A ground-state mean from energy bounds: the transverse-field Ising model on a tree of five sites

Each site has a spin ½ with Pauli matrices X, Y, Z, and a string is a product of these. Enclose ⟨O⟩ in any ground state, for
  (a) H = 2Z₁Z₂ + 2Z₂Z₃ + 2Z₂Z₄ + Z₄Z₅ − 2X₁ − 3X₂ − 2X₃ − 2X₄ − 4X₅
    O = −Z₁Z₂ − Z₂Z₃ − Z₂Z₄ − Z₄Z₅
  (b) H = Z₁Z₂ + Z₂Z₃ + Z₂Z₄ + 3Z₄Z₅ − 5X₁ − X₂ − 5X₃ − 2X₄ − 2X₅
    O = −Z₁Z₂ − Z₂Z₃ − Z₂Z₄ − Z₄Z₅
  (c) H = Z₁Z₂ + Z₂Z₃ + 4Z₂Z₄ + 2Z₄Z₅ − 5X₁ − 5X₂ − 5X₃ − X₄ − 2X₅
    O = X₁ + X₂ + X₃ + X₄ + X₅

Bounds are rounded outwards (lower ones down, upper ones up). Percentages come from the rounded numbers as printed.

(a) For an upper bound, start from the state with X₁ = X₂ = X₃ = X₄ = X₅ = 1. With c = cos θ and s = sin θ, U = exp(iθG/2) has U†PU = cP + i·sPG if P anticommutes with G. Apply U in turn for
  G = Y₁Z₂, c₁ = 12/13, s₁ = −5/13
  G = Z₂Y₄, c₂ = 12/13, s₂ = −5/13
  G = Z₂Y₃, c₃ = 12/13, s₃ = −5/13
Only products of the fixed strings have nonzero means in the starting state, so ⟨Z₁Z₂⟩ = s₁ = −5/13, ⟨Z₂Z₃⟩ = s₃ = −5/13, ⟨Z₂Z₄⟩ = s₂ = −5/13, ⟨Z₄Z₅⟩ = 0, ⟨X₁⟩ = c₁ = 12/13, ⟨X₂⟩ = c₁c₂c₃ = 1728/2197, ⟨X₃⟩ = c₃ = 12/13, ⟨X₄⟩ = c₂ = 12/13, ⟨X₅⟩ = 1. This gives ⟨H⟩ = 2·(−5/13) + 2·(−5/13) + 2·(−5/13) − 2·(12/13) − 3·(1728/2197) − 2·(12/13) − 2·(12/13) − 4 ≤ −14.2057.

If K = H + λO has ⟨K⟩ ≥ L in every state, then in a ground state λ⟨O⟩ is at least L minus the trial energy.

For λ = 1, K = Z₁Z₂ + Z₂Z₃ + Z₂Z₄ − 2X₁ − 3X₂ − 2X₃ − 2X₄ − 4X₅. On any set of mutually anticommuting strings P, Σ⟨P⟩² ≤ 1, because the operator Σ⟨P⟩P has the mean Σ⟨P⟩² and squares to that same number. These inequalities can be added with weights. The weighted sets
  2 × {Z₁Z₂, X₁}
  1 × {Z₁Z₂, X₂}
  1 × {Z₂Z₃, X₂}
  2 × {Z₂Z₃, X₃}
  1 × {Z₂Z₄, X₂}
  2 × {Z₂Z₄, X₄}
  4 × {X₅}
add up to 3⟨Z₁Z₂⟩² + 3⟨Z₂Z₃⟩² + 3⟨Z₂Z₄⟩² + 2⟨X₁⟩² + 3⟨X₂⟩² + 2⟨X₃⟩² + 2⟨X₄⟩² + 4⟨X₅⟩² ≤ 13. By Cauchy–Schwarz, with each squared coupling divided by its coefficient in that sum,
  ⟨K⟩² ≤ 13·(1/3 + 1/3 + 1/3 + 4/2 + 9/3 + 4/2 + 4/2 + 16/4) = 182,
so ⟨O⟩ ≥ (−√182 + 14.2057) ≥ 0.714.

For λ = −3/2, K = (7/2)Z₁Z₂ + (7/2)Z₂Z₃ + (7/2)Z₂Z₄ + (5/2)Z₄Z₅ − 2X₁ − 3X₂ − 2X₃ − 2X₄ − 4X₅. The weighted sets
  2 × {Z₁Z₂, X₁}
  1 × {Z₁Z₂, X₂}
  1 × {Z₂Z₃, X₂}
  2 × {Z₂Z₃, X₃}
  1 × {Z₂Z₄, X₂}
  2 × {Z₂Z₄, X₄}
  3 × {Z₄Z₅, X₅}
add up to 3⟨Z₁Z₂⟩² + 3⟨Z₂Z₃⟩² + 3⟨Z₂Z₄⟩² + 3⟨Z₄Z₅⟩² + 2⟨X₁⟩² + 3⟨X₂⟩² + 2⟨X₃⟩² + 2⟨X₄⟩² + 3⟨X₅⟩² ≤ 12. By Cauchy–Schwarz,
  ⟨K⟩² ≤ 12·((49/4)/3 + (49/4)/3 + (49/4)/3 + (25/4)/3 + 4/2 + 9/3 + 4/2 + 4/2 + 16/3) = 344,
so ⟨O⟩ ≤ (√344 − 14.2057)/(3/2) ≤ 2.895.

Hence 0.714 ≤ ⟨O⟩ ≤ 2.895, which is 27% of [−4, 4]. Numerically (uncertified) ⟨O⟩ ≈ 1.504.

(b) For an upper bound, take these blocks side by side (unnormalized, with Z = 1 on ↑):
  |↑⟩ + |↓⟩ on site 1, with ⟨X₁⟩ = 1, ⟨Z₁⟩ = 0
  2|↑↑↑⟩ + 3|↑↑↓⟩ + 5|↑↓↑⟩ + 2|↑↓↓⟩ + 2|↓↑↑⟩ + 5|↓↑↓⟩ + 3|↓↓↑⟩ + 2|↓↓↓⟩ on sites 2, 4 and 5, with ⟨X₂⟩ = 19/21, ⟨Z₂⟩ = 0, ⟨X₄⟩ = ⟨X₅⟩ = 16/21, ⟨Z₂Z₄⟩ = −8/21, ⟨Z₄Z₅⟩ = −13/21
  |↑⟩ + |↓⟩ on site 3, with ⟨X₃⟩ = 1, ⟨Z₃⟩ = 0
A term's mean is the product of its parts' means in the blocks. This gives ⟨H⟩ = −8/21 + 3·(−13/21) − 5 − 19/21 − 5 − 2·(16/21) − 2·(16/21) = −340/21 ≤ −16.1904.

For λ = 1, K = 2Z₄Z₅ − 5X₁ − X₂ − 5X₃ − 2X₄ − 2X₅. The weighted sets
  5 × {X₁}
  1 × {X₂}
  5 × {X₃}
  2 × {Z₄Z₅, X₄}
  2 × {Z₄Z₅, X₅}
add up to 4⟨Z₄Z₅⟩² + 5⟨X₁⟩² + ⟨X₂⟩² + 5⟨X₃⟩² + 2⟨X₄⟩² + 2⟨X₅⟩² ≤ 15. By Cauchy–Schwarz,
  ⟨K⟩² ≤ 15·(4/4 + 25/5 + 1 + 25/5 + 4/2 + 4/2) = 240,
so ⟨O⟩ ≥ (−√240 + 16.1904) ≥ 0.698.

For λ = −1, K = 2Z₁Z₂ + 2Z₂Z₃ + 2Z₂Z₄ + 4Z₄Z₅ − 5X₁ − X₂ − 5X₃ − 2X₄ − 2X₅. The weighted sets
  7 × {Z₁Z₂, X₁}
  7 × {Z₂Z₃, X₃}
  2 × {Z₂Z₄, X₂}
  1 × {Z₂Z₄, X₄}
  3 × {Z₄Z₅, X₄}
  4 × {Z₄Z₅, X₅}
add up to 7⟨Z₁Z₂⟩² + 7⟨Z₂Z₃⟩² + 3⟨Z₂Z₄⟩² + 7⟨Z₄Z₅⟩² + 7⟨X₁⟩² + 2⟨X₂⟩² + 7⟨X₃⟩² + 4⟨X₄⟩² + 4⟨X₅⟩² ≤ 24. By Cauchy–Schwarz,
  ⟨K⟩² ≤ 24·(4/7 + 4/7 + 4/3 + 16/7 + 25/7 + 1/2 + 25/7 + 4/4 + 4/4) = 2420/7,
so ⟨O⟩ ≤ (√(2420/7) − 16.1904) ≤ 2.403.

Hence 0.698 ≤ ⟨O⟩ ≤ 2.403, which is 21% of [−4, 4]. Numerically ⟨O⟩ ≈ 1.367.

(c) For an upper bound, take these blocks side by side:
  |↑⟩ + |↓⟩ on site 1, with ⟨X₁⟩ = 1, ⟨Z₁⟩ = 0
  |↑↑↑⟩ + 2|↑↑↓⟩ + 4|↑↓↑⟩ + 2|↑↓↓⟩ + 2|↓↑↑⟩ + 4|↓↑↓⟩ + 2|↓↓↑⟩ + |↓↓↓⟩ on sites 2, 4 and 5, with ⟨X₂⟩ = ⟨X₅⟩ = 4/5, ⟨Z₂⟩ = 0, ⟨X₄⟩ = 16/25, ⟨Z₂Z₄⟩ = ⟨Z₄Z₅⟩ = −3/5
  |↑⟩ + |↓⟩ on site 3, with ⟨X₃⟩ = 1, ⟨Z₃⟩ = 0
This gives ⟨H⟩ = 4·(−3/5) + 2·(−3/5) − 5 − 5·(4/5) − 5 − 16/25 − 2·(4/5) = −19.84.

For λ = 1, K = Z₁Z₂ + Z₂Z₃ + 4Z₂Z₄ + 2Z₄Z₅ − 4X₁ − 4X₂ − 4X₃ − X₅. The weighted sets
  2 × {Z₁Z₂, X₁}
  2 × {Z₂Z₃, X₃}
  3 × {Z₂Z₄, X₂}
  1 × {Z₄Z₅, X₅}
add up to 2⟨Z₁Z₂⟩² + 2⟨Z₂Z₃⟩² + 3⟨Z₂Z₄⟩² + ⟨Z₄Z₅⟩² + 2⟨X₁⟩² + 3⟨X₂⟩² + 2⟨X₃⟩² + ⟨X₅⟩² ≤ 8. By Cauchy–Schwarz,
  ⟨K⟩² ≤ 8·(1/2 + 1/2 + 16/3 + 4 + 16/2 + 16/3 + 16/2 + 1) = 784/3,
so ⟨O⟩ ≥ (−√(784/3) + 19.84) ≥ 3.674.

For λ = −3, K = Z₁Z₂ + Z₂Z₃ + 4Z₂Z₄ + 2Z₄Z₅ − 8X₁ − 8X₂ − 8X₃ − 4X₄ − 5X₅. The weighted sets
  6 × {Z₁Z₂, X₁}
  6 × {Z₂Z₃, X₃}
  6 × {Z₂Z₄, X₂}
  3 × {Z₂Z₄, X₄}
  4 × {Z₄Z₅, X₅}
add up to 6⟨Z₁Z₂⟩² + 6⟨Z₂Z₃⟩² + 9⟨Z₂Z₄⟩² + 4⟨Z₄Z₅⟩² + 6⟨X₁⟩² + 6⟨X₂⟩² + 6⟨X₃⟩² + 3⟨X₄⟩² + 4⟨X₅⟩² ≤ 25. By Cauchy–Schwarz,
  ⟨K⟩² ≤ 25·(1/6 + 1/6 + 16/9 + 4/4 + 64/6 + 64/6 + 64/6 + 16/3 + 25/4) = 42025/36,
so ⟨O⟩ ≤ (√(42025/36) − 19.84)/3 ≤ 4.776.

Hence 3.674 ≤ ⟨O⟩ ≤ 4.776, which is 11% of [−5, 5]. Numerically ⟨O⟩ ≈ 4.277.